Handy–Bessis bounds for the potential −0.5/r + r⁶ (three dimensions, ℓ = 3)

A particle in three dimensions has H = p² + V(r), with V = −0.5/r + r⁶ and ħ = 2m = 1. Its angular momentum is ℓ = 3. Bound the lowest level of this sector, E₀.

Bounds, including derived ones, are rounded outwards (lower ones down, upper ones up). Widths and widening factors come from the printed numbers.

The reduced radial function u obeys −u″ + Uu = Eu, with U = 12r⁻² − 0.5r⁻¹ + r⁶, and vanishes at the origin like r⁴. The lowest state has no node, so μₜ = ∫rᵗ Gu dr, with G = r⁴, are the moments of a positive measure. For a test function Gh, (H − E)Gh = GR with
  R = −h″ − 8r⁻¹h′ + (r⁶ − 0.5r⁻¹ − E)h.
At E = E₀, ∫GRu dr = 0. Taking h = rᵗ gives
  μₜ₊₆ − Eμₜ − 0.5μₜ₋₁ − t(t + 7)μₜ₋₂ = 0
With μ₀ = 1, in terms of E, μ₁, μ₋₁, μ₂ and μ₃,
  μ₆ = E + 0.5μ₋₁
  μ₇ = 0.5 + Eμ₁ + 8μ₋₁
  μ₈ = 18 + 0.5μ₁ + Eμ₂
  μ₉ = 30μ₁ + 0.5μ₂ + Eμ₃

Their Hankel matrix must be positive, also when weighted by r⁻¹. For instance,
  μ₄μ₆ − μ₅² = Eμ₄ + 0.5μ₄μ₋₁ − μ₅² ≥ 0
  μ₅μ₇ − μ₆² = −E² + 0.5μ₅ − Eμ₋₁ + Eμ₁μ₅ + 8μ₅μ₋₁ − 0.25μ₋₁² ≥ 0
Where that fails, some h has R > 0, which the integral above forbids at E₀. At E = 14.6,
  h = r² − 3.7r + 3.51
  h′ = 2r − 3.7
  h″ = 2
  R = r⁸ − 3.7r⁷ + 3.51r⁶ − 14.6r² + 53.52r − 67.396 + 27.845r⁻¹
R is positive for r > 0, with minimum 0.16 at r ≈ 1.81. As h > 0 too, the local energy E + R/h exceeds E, and E₀ > 14.6 (Barta).
At E = 24,
  h = r⁴ − 5.3r³ + 8r² − 0.3r − 4.96
  h′ = 4r³ − 15.9r² + 16r − 0.3
  h″ = 12r² − 31.8r + 16
  R = r¹⁰ − 5.3r⁹ + 8r⁸ − 0.3r⁷ − 4.96r⁶ − 24r⁴ + 126.7r³ − 233.35r² + 162.2r − 24.81 + 4.88r⁻¹
R is positive for r > 0, with minimum 0.061 at r ≈ 1.55. Here h changes sign at r ≈ 1.78. Kept only where h < 0, so that hR < 0, the test function is a trial state of energy below E, so E₀ < 24.
The table has the best bounds found as more moments are used, each with an exactly checked h. Diagonalization guides the search for E. The interval's width is relative to the first excitation energy in this sector, E₁ − E₀ ≈ 16.4.

moments up to | matrix size | E₀ | width | seconds
r⁶ | 4 | none | — | 0.02
r⁸ | 5 | ≥ 14.9 | — | 0.03
r¹⁰ | 6 | [16.9, 22.7] | 0.35 | 0.04
r¹² | 7 | [18.08, 18.83] | 0.046 | 0.05
r¹⁴ | 8 | [18.38, 18.53] | 0.0091 | 0.06
r¹⁶ | 9 | [18.445, 18.476] | 0.0019 | 0.08
r²⁰ | 11 | [18.45729, 18.4587] | 8.6×10⁻⁵ | 0.1
r²⁴ | 13 | [18.457673, 18.457733] | 3.7×10⁻⁶ | 0.2
r²⁸ | 15 | [18.4576846, 18.4576873] | 1.6×10⁻⁷ | 0.3

With moments up to r¹²: leaving out the matrix weighted by r⁻¹ widens the interval to [10.3, 28.9], by a factor of 25. Any positive factor may multiply both the measure and the test function, which changes the recursion. With moments up to r¹², and factors scaled to the diagonalized state's size:

factor | E₀ | width
exp(−1.6r) | [18.20, 18.95] | 0.046
exp(−4r) | [18.02, 19.1] | 0.066
exp(−10r) | [17.5, 23.8] | 0.38
exp(−0.6r²) | [18.32, 18.62] | 0.018
exp(−1.6r²) | [18.432, 18.61] | 0.011
exp(−4r²) | [5.4, 21.9] | 1.0

With the factor exp(−1.6r²),
  R = −h″ + (6.4r − 8r⁻¹)h′ + (r⁶ − 10.24r² + 28.8 − 0.5r⁻¹ − E)h
  μₜ₊₆ − 10.24μₜ₊₂ + [3.2(2t + 9) − E]μₜ − 0.5μₜ₋₁ − t(t + 7)μₜ₋₂ = 0
At E = 18.42,
  h = r⁶ − 6r⁵ + 13.9r⁴ − 16.9r³ + 12.1r² − 4.246r + 1.676
  h′ = 6r⁵ − 30r⁴ + 55.6r³ − 50.7r² + 24.2r − 4.246
  h″ = 30r⁴ − 120r³ + 166.8r² − 101.4r + 24.2
  R = r¹² − 6r¹¹ + 13.9r¹⁰ − 16.9r⁹ + 1.86r⁸ + 57.194r⁷ − 91.88r⁶ − 81.724r⁵ + 301.218r⁴ − 103.37296r³ − 339.83424r² + 429.70212r − 198.28012 + 33.13r⁻¹
R is positive for r > 0, with minimum 0.0038 at r ≈ 1.33. Also h > 0, so E₀ > 18.42.
At E = 18.8,
  h = r⁴ − 2r³ + 0.6r² − 0.36r − 1.4
  h′ = 4r³ − 6r² + 1.2r − 0.36
  h″ = 12r² − 12r + 1.2
  R = r¹⁰ − 2r⁹ + 0.6r⁸ − 0.36r⁷ − 11.64r⁶ + 20.48r⁵ + 29.456r⁴ − 55.2136r³ − 14.984r² + 53.796r − 24.62 + 3.58r⁻¹
R is positive for r > 0, with minimum 0.084 at r ≈ 1.03. Here h changes sign at r ≈ 1.97, so E₀ < 18.8.

moments up to | E₀ with this factor | width | seconds
r⁶ | none | — | 0.02
r⁸ | [16.7, 20.6] | 0.24 | 0.04
r¹⁰ | [17.8, 18.73] | 0.057 | 0.05
r¹² | [18.432, 18.61] | 0.011 | 0.06
r¹⁴ | [18.433, 18.467] | 0.0021 | 0.07
r¹⁶ | [18.4541, 18.4606] | 4.0×10⁻⁴ | 0.09
r²⁰ | [18.45749, 18.457720] | 1.4×10⁻⁵ | 0.1
r²⁴ | [18.4576817, 18.4576897] | 4.9×10⁻⁷ | 0.2
r²⁸ | [18.4576850, 18.4576854] | 2.4×10⁻⁸ | 0.3

Let E* be the lowest level for ℓ = 4. With test functions r⁵ exp(−1.6r²) h,
  R = −h″ + (6.4r − 10r⁻¹)h′ + (r⁶ − 10.24r² + 35.2 − 0.5r⁻¹ − E)h
  μₜ₊₆ − 10.24μₜ₊₂ + [3.2(2t + 11) − E]μₜ − 0.5μₜ₋₁ − t(t + 9)μₜ₋₂ = 0
  μ₆ = −35.2 + E + 0.5μ₋₁ + 10.24μ₂
  μ₇ = 0.5 − 41.6μ₁ + Eμ₁ + 10μ₋₁ + 10.24μ₃
  μ₈ = 22 + 0.5μ₁ − 48μ₂ + Eμ₂ + 10.24μ₄
At E = 24,
  h = r⁴ − 6r³ + 12r² − 9.6r + 3.8
  h′ = 4r³ − 18r² + 24r − 9.6
  h″ = 12r² − 36r + 24
  R = r¹⁰ − 6r⁹ + 12r⁸ − 9.6r⁷ − 6.44r⁶ + 61.44r⁵ − 86.08r⁴ − 84.596r³ + 200.088r² + 41.04r − 216.64 + 94.1r⁻¹
R is positive for r > 0, with minimum 0.18 at r ≈ 1.43. Also h > 0, so E* > 24.
At E = 25.4,
  h = r⁴ + 20r³ − 30r² − 30r + 1
  h′ = 4r³ + 60r² − 60r − 30
  h″ = 12r² + 120r − 60
  R = r¹⁰ + 20r⁹ − 30r⁸ − 30r⁷ − 9.24r⁶ − 204.8r⁵ + 342.6r⁴ + 886.7r³ − 750.24r² − 1191r + 684.8 + 299.5r⁻¹
R is positive for r > 0, with minimum 0.58 at r ≈ 1.14. Here h changes sign at r ≈ 0.0323 and 2.02, so E* < 25.4.
Moments up to r²⁸ put E* in [24.6281086, 24.6281090], and E* − E₀ in [6.1704232, 6.1704240].